Handy–Bessis bounds for the well x⁶ + 0.5x⁵ − 0.25x³ − 5x

A particle on the whole line has H = p² + V, with V = x⁶ + 0.5x⁵ − 0.25x³ − 5x and ħ = 2m = 1. Bound the lowest level, E₀.

Bounds, including derived ones, are rounded outwards (lower ones down, upper ones up). Widths come from the printed numbers.

The lowest state has no node, so μₜ = ∫xᵗψ dx are the moments of a positive measure. For a test function h, (H − E)h = R with
  R = −h″ + (x⁶ + 0.5x⁵ − 0.25x³ − 5x − E)h.
At E = E₀, ∫Rψ dx = 0. Taking h = xᵗ gives
  μₜ₊₆ + 0.5μₜ₊₅ − 0.25μₜ₊₃ − 5μₜ₊₁ − Eμₜ − t(t − 1)μₜ₋₂ = 0
With μ₀ = 1, in terms of E, μ₁, μ₂, μ₃, μ₄ and μ₅,
  μ₆ = E + 5μ₁ + 0.25μ₃ − 0.5μ₅
  μ₇ = −0.5E − 2.5μ₁ + Eμ₁ + 5μ₂ − 0.125μ₃ + 0.25μ₄ + 0.25μ₅
  μ₈ = (32 + 4E + 20μ₁ − 8Eμ₁ − 40μ₂ + 16Eμ₂ + 81μ₃ − 2μ₄ + 2μ₅)/16
  μ₉ = (−32 + 4E + 212μ₁ + 8Eμ₁ + 40μ₂ − 16Eμ₂ − 79μ₃ + 32Eμ₃ + 162μ₄ − 6μ₅)/32

Their Hankel matrix must be positive. For instance,
  μ₄μ₆ − μ₅² = Eμ₄ + 5μ₁μ₄ + 0.25μ₃μ₄ − 0.5μ₄μ₅ − μ₅² ≥ 0
Where that fails, some h has R > 0, which the integral above forbids at E₀. At E = −2.3,
  h = x⁴ − 3x³ + x² + 0.8x + 2.7
  h″ = 12x² − 18x + 2
  R = x¹⁰ − 2.5x⁹ − 0.5x⁸ + 1.05x⁷ + 3.85x⁶ − 3.9x⁵ + 17.1x⁴ − 12.575x³ − 13.7x² + 6.34x + 4.21
R is positive, with minimum 0.25 at x ≈ 0.935. As h > 0 too, the local energy E + R/h exceeds E, and E₀ > −2.3 (Barta).
At E = −0.1,
  h = x⁸ − 8x⁶ − 4x⁵ + 20x⁴ + 25x³ − 4x² − 42x − 27
  h″ = 56x⁶ − 240x⁴ − 80x³ + 240x² + 150x − 8
  R = x¹⁴ + 0.5x¹³ − 8x¹² − 8.25x¹¹ + 18x¹⁰ + 32x⁹ + 9.6x⁸ − 9x⁷ − 91.05x⁶ − 112.9x⁵ + 127.5x⁴ + 109.25x³ − 30.4x² − 19.2x + 5.3
R is positive, with minimum 0.45 at x ≈ 0.300. Here h changes sign at x ≈ −0.853 and 1.71. Kept only where h < 0, so that hR < 0, the test function is a trial state of energy below E, so E₀ < −0.1.
The table has the best bounds found as more moments are used, each with an exactly checked h. Diagonalization guides the search for E. The interval's width is relative to the first excitation energy, E₁ − E₀ ≈ 5.00.

moments up to | matrix size | E₀ | width | seconds
x⁶ | 4 | ≥ −3.9 | — | 0.02
x⁸ | 5 | ≥ −3.9 | — | 0.03
x¹⁰ | 6 | ≥ −2.2 | — | 0.03
x¹² | 7 | [−1.3, 1.6] | 0.58 | 0.04
x¹⁴ | 8 | [−1.3, −0.26] | 0.21 | 0.05
x¹⁶ | 9 | [−0.77, −0.31] | 0.092 | 0.06
x²⁰ | 11 | [−0.63, −0.551] | 0.016 | 0.1
x²⁴ | 13 | [−0.5769, −0.564] | 0.0026 | 0.1
x²⁸ | 15 | [−0.5741, −0.5722] | 3.8×10⁻⁴ | 0.2
x³² | 17 | [−0.57336, −0.57307] | 5.8×10⁻⁵ | 0.2
x⁴⁰ | 21 | [−0.5731596, −0.5731540] | 1.1×10⁻⁶ | 0.4

Any positive factor may multiply both the measure and the test function, which changes the recursion. With moments up to x¹⁶, and factors scaled to the diagonalized state's size:

factor | E₀ | width
exp(−0.2x²) | [−0.78, −0.45] | 0.066
exp(−0.5x²) | [−0.74, −0.51] | 0.046
exp(−x²) | [−0.614, −0.46] | 0.031
exp(−0.1x⁴) | [−0.618, −0.553] | 0.013
exp(−0.2x⁴) | [−0.586, −0.564] | 0.0044
exp(−0.5x⁴) | ≤ −0.553 | —

With the factor exp(−0.2x⁴),
  R = −h″ + 1.6x³h′ + (0.36x⁶ + 0.5x⁵ − 0.25x³ + 2.4x² − 5x − E)h
  0.36μₜ₊₆ + 0.5μₜ₊₅ − 0.25μₜ₊₃ + 0.8(2t + 3)μₜ₊₂ − 5μₜ₊₁ − Eμₜ − t(t − 1)μₜ₋₂ = 0
At E = −0.61,
  h = x⁸ − 10x⁷ + 20x⁶ + 60x⁵ − 105x⁴ − 250x³ + 94x² + 497x + 359
  h′ = 8x⁷ − 70x⁶ + 120x⁵ + 300x⁴ − 420x³ − 750x² + 188x + 497
  h″ = 56x⁶ − 420x⁵ + 600x⁴ + 1200x³ − 1260x² − 1500x + 188
  R = 0.36x¹⁴ − 3.1x¹³ + 2.2x¹² + 31.35x¹¹ + 9.9x¹⁰ − 288.5x⁹ + 184.45x⁸ + 770.07x⁷ − 827.56x⁶ − 662.4x⁵ + 988.1x⁴ + 75.75x³ − 306.06x² + 8.17x + 30.99
R is positive, with minimum 1.3 at x ≈ −0.418. Also h > 0, so E₀ > −0.61.
At E = −0.53,
  h = x⁸ + 2x⁷ − 10x⁶ − 20x⁵ + 43x⁴ + 90x³ − 34x² − 187x − 127
  h′ = 8x⁷ + 14x⁶ − 60x⁵ − 100x⁴ + 172x³ + 270x² − 68x − 187
  h″ = 56x⁶ + 84x⁵ − 300x⁴ − 400x³ + 516x² + 540x − 68
  R = 0.36x¹⁴ + 1.22x¹³ − 2.6x¹² − 12.45x¹¹ + 20.18x¹⁰ + 78.6x⁹ − 91.71x⁸ − 252.01x⁷ + 255.38x⁶ + 283.4x⁵ − 270.86x⁴ − 98.55x³ + 96.18x² − 4.11x + 0.69
R is positive, with minimum 0.65 at x ≈ 0.0222. Here h changes sign at x ≈ −1.21 and 1.99, so E₀ < −0.53.

moments up to | E₀ with this factor | width | seconds
x⁶ | ≥ −2.4 | — | 0.02
x⁸ | [−2.2, 5.4] | 1.5 | 0.03
x¹⁰ | [−1.2, 0.3] | 0.30 | 0.04
x¹² | [−0.68, −0.37] | 0.062 | 0.06
x¹⁴ | [−0.598, −0.541] | 0.011 | 0.06
x¹⁶ | [−0.586, −0.564] | 0.0044 | 0.07
x²⁰ | [−0.5743, −0.5721] | 4.4×10⁻⁴ | 0.1
x²⁴ | [−0.57325, −0.57308] | 3.4×10⁻⁵ | 0.1
x²⁸ | [−0.573164, −0.573150] | 2.8×10⁻⁶ | 0.2
x³² | [−0.5731572, −0.57315615] | 2.1×10⁻⁷ | 0.3

E₀ is concave in the coefficient of x³ in V, with slope ⟨x³⟩. The same method gives E₀ ≥ −0.6275188 at −0.35 and E₀ ≥ −0.5201638 at −0.15. The chords to E₀ ≤ −0.57315615 at −0.25 put ⟨x³⟩ in [0.529, 0.544], and diagonalization gives 0.537.

Perturbation theory about the oscillator 4x², whose lowest state is exp(−x²), multiplies that state by 1 + h₁ + h₂ + …, with
  h₁ = (2340x + 735x² − 40x³ − 150x⁴ − 48x⁵ − 80x⁶)/1920
Its partial sums, of the terms as rounded, compare with the best bounds on E₀ as follows.

order | energy term | sum | (sum − nearer bound)/(E₁ − E₀)
0 and 1 | 79/64 ≈ 1.2344 | 1.2344 | 0.36
2 | −1549/1024 ≈ −1.5127 | −0.2783 | 0.059
3 | ≈ −0.3712 | −0.6495 | −0.015
4 | ≈ −1.2399 | −1.8894 | −0.26
5 | ≈ 12.1479 | 10.2585 | 2.2
6 | ≈ −179.8504 | −169.5919 | −34

Let E* be the lowest level for V = x⁶ + 0.5x⁵ − 0.25x³ − 2.5x. With test functions exp(−0.2x⁴) h,
  R = −h″ + 1.6x³h′ + (0.36x⁶ + 0.5x⁵ − 0.25x³ + 2.4x² − 2.5x − E)h
  0.36μₜ₊₆ + 0.5μₜ₊₅ − 0.25μₜ₊₃ + 0.8(2t + 3)μₜ₊₂ − 2.5μₜ₊₁ − Eμₜ − t(t − 1)μₜ₋₂ = 0
  μ₆ = (100E + 250μ₁ − 240μ₂ + 25μ₃ − 50μ₅)/36
  μ₇ = (−2500E − 6250μ₁ + 1800Eμ₁ + 10500μ₂ − 7825μ₃ + 450μ₄ + 1250μ₅)/648
At E = 0.4,
  h = x⁶ + 10x⁵ + 50x⁴ − 200x³ − 200x² + 370x + 650
  h′ = 6x⁵ + 50x⁴ + 200x³ − 600x² − 400x + 370
  h″ = 30x⁴ + 200x³ + 600x² − 1200x − 400
  R = 0.36x¹² + 4.1x¹¹ + 23x¹⁰ − 47.25x⁹ − 162.5x⁸ + 122.2x⁷ + 883.6x⁶ − 1194x⁵ − 762.5x⁴ + 1697.5x³ + 115x² − 573x + 140
R is positive, with minimum 9.4 at x ≈ 0.380. Also h > 0, so E* > 0.4.
At E = 0.84,
  h = x⁶ − 4x⁵ − 3x⁴ + 19x³ + 15.5x² − 34x − 41
  h′ = 6x⁵ − 20x⁴ − 12x³ + 57x² + 31x − 34
  h″ = 30x⁴ − 80x³ − 36x² + 114x + 31
  R = 0.36x¹² − 0.94x¹¹ − 3.08x¹⁰ + 5.09x⁹ + 28.08x⁸ − 47.84x⁷ − 53.75x⁶ + 123.285x⁵ + 20.32x⁴ − 100.46x³ + 9.58x² + 17.06x + 3.44
R is positive, with minimum 0.78 at x ≈ 0.916. Here h changes sign at x ≈ −1.34 and 2.27, so E* < 0.84.
Moments up to x³² put E* in [0.6902158, 0.69021752], and E* − E₀ in [1.26337195, 1.26337472].